An exciton in a polarizable monolayer in a magnetic field

The Rytova–Keldysh attraction with screening length r₀ = 5 is v = ∫₀^∞ e^(−t) dt/√(r² + 25t²). In excitonic units the relative motion in the continuum plane has H = −½∇² + V, with V = −v + 0.0000125r² for equal masses and zero pseudomomentum in a field B = 0.01. Enclose E, the third level with angular momentum m = 0.

Bounds are rounded outwards (lower ones down, upper ones up), and coefficients so as to lower each tangent and raise the parabola. Gaps and percentages come from the printed numbers.

Near 0, v ≈ 0.2 ln(5.615/r) + 0.04r, and far out v ≈ 1/r − 25/r³. Since V ≥ −1/r, the Coulomb level with two nodes, n = 5/2, gives E ≥ −1²/(2·2.5²) = −2/25. V is convex in 1/r, so it lies above its tangent at r = 8.6, −0.0161 − 0.7117/r. Hence E ≥ −0.0161 − 0.7117²/(2·2.5²) ≥ −0.0567. V is concave in r², so it lies below the parabola −0.0641 + 0.00005471r² that touches at r = 22. Its frequency is ω = √0.00010942, so E ≤ −0.0641 + 5ω ≤ −0.0117.

Some values, each from the unrounded v:
r | r·v | V | tangent | parabola
0.5 | 0.251 | −0.502 | −1.44 | −0.0641
2 | 0.538 | −0.269 | −0.372 | −0.0639
4 | 0.705 | −0.176 | −0.194 | −0.0632
8 | 0.846 | −0.105 | −0.105 | −0.0606
10 | 0.881 | −0.0869 | −0.0873 | −0.0586
20 | 0.955 | −0.0427 | −0.0517 | −0.0422
40 | 0.986 | −0.00465 | −0.0339 | 0.0234
80 | 0.996 | 0.0675 | −0.0250 | 0.286

Temple's E ≥ ⟨H⟩ − variance/(ρ − ⟨H⟩) needs a floor ρ under all but three levels of m = 0. The tangent at r = 14, with n = 7/2, gives −0.00026 − 0.8856²/(2·3.5²) ≥ −0.03228. Counting nodes in a staircase below V gives ρ = −0.0154.

Lehmann's and Ritz's bounds from (1 + αr)exp(−αr), with a geometric sequence of α chosen afresh in each row. The moments (uncertified) are Ritz's, and the variance is that of the mixture with the highest Temple bound. Gaps are relative to the last ⟨v⟩.
functions | first α | ratio | ⟨r⟩ | ⟨v⟩ | variance | lower | upper | gap/⟨v⟩ | seconds, given the α
3 | 0.24 | 1.2 | 17.0 | 0.0732 | 4.4e-5 | −0.0378 | −0.0355 | 0.032 | 0.07
4 | 0.2 | 1.2 | 16.7 | 0.0746 | 4.7e-5 | −0.0367 | −0.0355 | 0.017 | 0.04
5 | 0.2 | 1.5 | 17.5 | 0.0700 | 1.5e-5 | −0.03620 | −0.03546 | 0.010 | 0.05
7 | 0.3 | 1.2 | 16.6 | 0.0727 | 5.4e-6 | −0.03605 | −0.03578 | 0.0037 | 0.06
10 | 0.2 | 1.3 | 16.6 | 0.0727 | 1.9e-6 | −0.035856 | −0.035785 | 9.8e-4 | 0.06
14 | 0.2 | 1.3 | 16.6 | 0.0727 | 2.4e-7 | −0.035798 | −0.035786 | 1.7e-4 | 0.08
19 | 0.1 | 1.3 | 16.6 | 0.0726 | 1.0e-7 | −0.0357900 | −0.0357868 | 4.4e-5 | 0.09

So −0.0357900 ≤ E ≤ −0.0357868. Half of the variance comes from r < 1.0 with three functions, and from r < 8.6 with 19. Relative to ⟨v⟩, the earlier lower bounds fall short of the best upper one by 61% (Coulomb) and 29% (tangent).

Varying r₀:
r₀ | tangent | parabola | lower | upper
1.75 | −0.0721 | −0.0133 | −0.049899 | −0.049872
3.5 | −0.063 | −0.0126 | −0.040907 | −0.040888
5 | −0.0567 | −0.0117 | −0.035790 | −0.035786
7 | −0.0503 | −0.01062 | −0.030773 | −0.030760
14 | −0.03657 | −0.00678 | −0.020110 | −0.020102